Bound states of a waveguide junction with three leads

· ← A · · ·
· · B · C ·
· D E F G H
· I J · · ↓
← K · · · ·

The lettered columns are 3, 5, 4, 3 and 4 wide, and the rows, from the top, 4, 3, 4, 3 and 4 high. Each arrow continues its row or column to infinity. With hard walls, bound the eigenvalues λₙ of −∇² below the continuum.

Bounds are rounded outwards (lower ones down, upper ones up). Gaps and binding energies come from the printed numbers.

The leads are 4 wide, so the continuum's edge is π²/16 = 0.6168503. Cutting off the leads and separating these pieces, with Neumann conditions on all sides that aren't entirely wall, can only lower any level that lies below the edge:

piece | size | hard on | levels/π²
A | 5×4 | right, top | (1/10)² + (1/8)² = 41/1600; too high: (3/10)² + (1/8)² = 169/1600
BEJ | 5×10 | bottom | 0 + (1/20)² = 1/400; 0 + (3/20)² = 9/400; (1/5)² + (1/20)² = 17/400; too high: 0 + (1/4)² = 1/16
CG | 3×7 | bottom, top | 0 + (1/7)² = 1/49; too high: 0 + (2/7)² = 4/49
DI | 3×7 | left, top | (1/6)² + (1/14)² = 29/882; too high: (1/6)² + (3/14)² = 65/882
F | 4×4 | bottom, top | too high: 0 + (1/4)² = 1/16
H | 4×4 | right, top | (1/8)² + (1/8)² = 1/32; too high: (1/8)² + (3/8)² = 5/32
K | 3×4 | right, bottom | (1/6)² + (1/8)² = 25/576; too high: (1/6)² + (3/8)² = 97/576

With eight values below 1/16, at most eight levels lie there. Hard walls around AB (5×7, with 74/1225) and DEIJ (8×7, with 113/3136) prove at least two.

Cut each lead off. A hard wall at the cut raises the levels. A Robin wall with the coefficient κ = √(t − ε), where t is that lead's threshold, can only lower any level that lies below the energy ε. With ε at the edge, finite elements (Lehmann–Goerisch from below, Ritz from above) bracket the count:

lead kept, in widths | Robin levels ≥ | hard levels ≤ | count | time
0 | 0.2679, 0.4137, 0.4804, 0.5649, 0.6909 | 0.2705, 0.4966, 0.5803, 0.6434 | 3 to 4 | 0.3 s
1/2 | 0.2694, 0.4498, 0.5185, 0.5756, 0.6621 | 0.2697, 0.4645, 0.5439, 0.5994, 0.7448 | 4 | 0.4 s
3/2 | 0.2695, 0.4565, 0.5286, 0.5810, 0.6356 | 0.2696, 0.4572, 0.5311, 0.5857, 0.6936 | 4 | 0.4 s

Putting ε at each level gives the lower bounds below, and trial tails that decay at the rate κ give the upper ones. Binding is the edge minus the upper bound.

n | κ | lower | upper | binding/edge | gap/binding
1 | 0.5892 | 0.269520 | 0.269524 | 56.3% | 0.0012%
2 | 0.3999 | 0.456829 | 0.456840 | 25.9% | 0.0069%
3 | 0.2949 | 0.529821 | 0.529860 | 14.1% | 0.045%
4 | 0.1836 | 0.583103 | 0.583124 | 5.47% | 0.062%

So exactly four levels lie below the edge. The maps give the trial probabilities in percent (uncertified), with the sign of ψ, or ± where both signs matter.

n = 1, with under 1% in the leads:
 ·  1  ·  ·  ·
 ·  8  · <1  ·
10 59  2 <1 <1
 5 15  ·  ·  ·
<1  ·  ·  ·  ·

n = 2, with 6% in the leads:
  · +42   ·   ·   ·
  · +31   ·  <1   ·
 −4  ±7  <1  <1  <1
 −4  −6   ·   ·   ·
 <1   ·   ·   ·   ·

n = 3, with 12% in the leads:
  ·  −1   ·   ·   ·
  ·  <1   ·  +2   ·
 −1  ±2 +11 +36 +34
 −1  <1   ·   ·   ·
 <1   ·   ·   ·   ·

n = 4, with 15% in the leads:
  · −14   ·   ·   ·
  ·  ±4   ·  <1   ·
 −8 ±24  +7  −1  −5
−12  −7   ·   ·   ·
 −3   ·   ·   ·   ·